A stack of three layers of electrons

Fermions with the Coulomb interaction fill parallel planes, each with density 1/(πr_s²) and a neutralizing background in that plane, with no tunnelling. In Hartree units, we bound the ground-state energy per particle, ε, for d = 2, 5 and 8.

Layer | Height z | Charge | r_s | Flavours | Principal masses
1 | 0 | −1 | 4 | 1 | 1, 9
2 | d | −1 | 4 | 4 | 1, 5
3 | 2d | −1 | 6 | 2 | 2

Bounds on ε are rounded outwards (lower ones down, upper ones up). Gaps and the trial's gain come from the printed numbers.

A layer with ν flavours has kinetic energy at least t = 1/(ν m r_s²), and its Fermi sea has the exchange energy −8/(3π√ν r_s), with m the masses' geometric mean and exchange reduced by the ellipse. From above, each layer is independently a sea, a polarized sea or a crystal (a polarized determinant of Gaussians on a triangular lattice). Let x be its share of the particles.

Layer | Share x | t | Exchange | Best state | Kinetic | Potential
1 | 9/22 | 0.0208 | −0.197 | crystal | 0.0498 | −0.2358
2 | 9/22 | 0.00699 | −0.102 | crystal | 0.0476 | −0.2296
3 | 4/22 | 0.00694 | −0.100 | crystal | 0.0240 | −0.1624
So Σxt = 0.0126 and ε ≤ −0.175.

From below (Onsager, Lieb–Narnhofer), smear each charge of layer i, and its background, over a ball of radius Rᵢ, and let zᵢⱼ be the layers' distances. By Newton's theorem that can only lower repulsion. The smeared energy is positive, once the self-energies 3x/(5R) are added. A sheet's potential is −2πn|z|, so unsmearing the backgrounds costs xᵢ⟨|zᵢⱼ + h − h′| − zᵢⱼ⟩/r_s,j² for each ordered pair of layers, h and h′ being heights in their balls. Within a layer that's 18xR/(35r_s²). For hollow shells 3/5 and 18/35 become 1/2 and 2/3.

d = 2 | 1 | 2 | 3
R | 3.3 | 3.1 | 3.7
R/r_s | 0.83 | 0.78 | 0.62
self-energy | 0.0744 | 0.0792 | 0.0295
own background | 0.0434 | 0.0408 | 0.0096
The overlap 1–2 (3.3 + 3.1 > 2) costs 0.0177, 2–3 (3.1 + 3.7 > 2) costs 0.0095 and 1–3 (3.3 + 3.7 > 4) costs 0.0010. So ε ≥ 0.0126 − 0.1831 − 0.0938 − 0.0282, which certifies −0.293.

d = 5 | 1 | 2 | 3
R | 4.1 | 3.9 | 5.3
R/r_s | 1.0 | 0.98 | 0.88
self-energy | 0.0599 | 0.0629 | 0.0206
own background | 0.0539 | 0.0513 | 0.0138
The overlap 2–3 (3.9 + 5.3 > 5) costs 0.0018 and 1–2 (4.1 + 3.9 > 5) costs 0.0014. So ε ≥ 0.0126 − 0.1434 − 0.1190 − 0.0032, which certifies −0.253.

d = 8 | 1 | 2 | 3
R | 4.3 | 4.3 | 6.3
R/r_s | 1.1 | 1.1 | 1.1
self-energy | 0.0571 | 0.0571 | 0.0173
own background | 0.0565 | 0.0565 | 0.0164
The overlap 2–3 (4.3 + 6.3 > 8) costs 0.0001. The remaining overlap 1–2 costs less than 0.0001. So ε ≥ 0.0126 − 0.1315 − 0.1294 − 0.0002, which certifies −0.249.

ε ≥ | d = 2 | d = 5 | d = 8
equal shells | −0.308 (R = 2.6) | −0.265 (R = 3.3) | −0.262 (R = 3.7)
unequal shells | −0.307 | −0.264 | −0.259
unequal balls | −0.293 | −0.253 | −0.249
best gap/0.188, the trial's gain over Σxt | 63% | 41% | 39%